Four estimates tested against bounds for Rydberg atoms with blockade on a graph of five sites and six bonds

The bonds ⟨ij⟩ are 1–2, 1–3, 2–3, 2–4, 3–4, 4–5. Each atom is 0 or 1 (excited, at energy δ), and bonded atoms are never both excited. Each allowed flip has amplitude −g. On which side of the lowest eigenvalue E₀ do the usual estimates from three moments of a state φ fall?
  (a) g = 1; δ = 4; φ is built from a configuration of lowest energy
  (b) g = 1; δ = −6; φ is spread over all configurations

Bounds are rounded outwards (lower ones down, upper ones up), while estimates and Ritz values are rounded to the nearest. Percentages come from the rounded numbers as printed.

(a) No off-diagonal element is positive, so by Perron–Frobenius some ground state is nonnegative and has every symmetry. Up to the site permutation (2 3), the amplitudes (with their weights) are ψ₁ on 00000 (1), ψ₂ on 10000 (1), ψ₃ on 01000 (2), ψ₄ on 00010 (1), ψ₅ on 00001 (1), ψ₆ on 10010 (1), ψ₇ on 10001 (1), ψ₈ on 01001 (2). The weight w counts the configurations that share an amplitude. H is symmetric for the squared norm Σ wψ², and ⟨H⟩ = Σ wψ(Hψ)/Σ wψ². On the amplitudes, H acts as
  (Hψ)₁ = −ψ₂ − 2ψ₃ − ψ₄ − ψ₅
  (Hψ)₂ = −ψ₁ + 4ψ₂ − ψ₆ − ψ₇
  (Hψ)₃ = −ψ₁ + 4ψ₃ − ψ₈
  (Hψ)₄ = −ψ₁ + 4ψ₄ − ψ₆
  (Hψ)₅ = −ψ₁ + 4ψ₅ − ψ₇ − 2ψ₈
  (Hψ)₆ = −ψ₂ − ψ₄ + 8ψ₆
  (Hψ)₇ = −ψ₂ − ψ₅ + 8ψ₇
  (Hψ)₈ = −ψ₃ − ψ₅ + 8ψ₈

φ = (1, 0, 0, 0, 0, 0, 0, 0) has Hφ = (0, −1, −1, −1, −1, 0, 0, 0) and H²φ = (5, −4, −4, −4, −4, 2, 2, 2). Its means of H, H² and H³ are 0, 5, 20, so its energy is η = 0, with variance σ² = 5 and third central moment κ = 20. In the span of φ and Hφ, the Ritz values are η + y ± √(y² + σ²) with y = κ/(2σ²), here 2 ± √(4 + 5) ≈ −1.000, 5.000, and φ's squared overlap with the lower state is p = [1 + y/√(y² + σ²)]/2 ≈ 0.833.

For any positive ψ, the lowest level is a weighted average of the entry-by-entry ratios Hψ/ψ, as the overlap of ψ with that nonnegative ground state shows. So the least ratio is a lower bound (Barta), while ⟨H⟩ is an upper bound. ψ = (58, 13, 12, 12, 14, 3, 3, 3) gives Hψ = (−63, −12, −13, −13, −11, −1, −3, −2), with ratios of about −1.09, −0.92, −1.08, −1.08, −0.79, −0.33, −1, −0.67. The least gives E₀ ≥ −63/58 ≥ −1.0863, and ⟨H⟩ = (−3654 − 156 − 312 − 156 − 154 − 3 − 9 − 12)/(3364 + 169 + 288 + 144 + 196 + 9 + 9 + 18) = −4456/4197 ≤ −1.0617.

Hence −1.0863 ≤ E₀ ≤ −1.0617, a gap of 2.3% of the trial energy's depth below the best unsymmetrized configuration (at 0). Numerically (uncertified) E₀ ≈ −1.0630, so the lower bound has 95% of the slack.

Set against that enclosure, the estimates from φ (with the Ritz values and p unrounded) are
  Weinstein, η − σ: −2.236, below E₀
  Temple, η − σ²/(β − η) with the upper Ritz value for β: −1.000, above E₀
  Davidson, which multiplies the lower Ritz value's gain on η by 2 − p: −1.167, below E₀
  connected moments, η − σ⁴/κ: −1.250, below E₀
Temple's formula has returned the lower Ritz value, an upper bound: it needs a β that is at most the second level.

(b) Now
  (Hψ)₁ = −ψ₂ − 2ψ₃ − ψ₄ − ψ₅
  (Hψ)₂ = −ψ₁ − 6ψ₂ − ψ₆ − ψ₇
  (Hψ)₃ = −ψ₁ − 6ψ₃ − ψ₈
  (Hψ)₄ = −ψ₁ − 6ψ₄ − ψ₆
  (Hψ)₅ = −ψ₁ − 6ψ₅ − ψ₇ − 2ψ₈
  (Hψ)₆ = −ψ₂ − ψ₄ − 12ψ₆
  (Hψ)₇ = −ψ₂ − ψ₅ − 12ψ₇
  (Hψ)₈ = −ψ₃ − ψ₅ − 12ψ₈

φ = (1, 1, 1, 1, 1, 1, 1, 1) has Hφ = (−5, −9, −8, −8, −10, −14, −14, −14) and H²φ = (43, 87, 67, 67, 107, 185, 187, 186). Its means of H, H² and H³ are −104/10, 1182/10, −14092/10, so η = −52/5, with σ² = 251/25 and κ = 3614/125. The Ritz values are −2249/251 ± √(3265249/1575025 + 251/25) ≈ −12.441, −5.480, and p ≈ 0.707.

ψ = (3, 9, 5, 4, 15, 20, 36, 30) gives Hψ = (−38, −113, −63, −47, −189, −253, −456, −380), with ratios of about −12.67, −12.56, −12.6, −11.75, −12.6, −12.65, −12.67, −12.67. The least gives E₀ ≥ −38/3 ≥ −12.6667, and ⟨H⟩ = (−114 − 1017 − 630 − 188 − 2835 − 5060 − 16416 − 22800)/(9 + 81 + 50 + 16 + 225 + 400 + 1296 + 1800) ≤ −12.6541.

Hence −12.6667 ≤ E₀ ≤ −12.6541, a gap of 1.9% of the trial energy's depth below the best unsymmetrized configuration (at −12). Numerically E₀ ≈ −12.6552, so the lower bound has 91% of the slack.

Set against that enclosure, the estimates from φ (with the Ritz values and p unrounded) are
  Weinstein: −13.569, below E₀
  Temple: −12.441, above E₀
  Davidson: −13.039, below E₀
  connected moments: −13.886, below E₀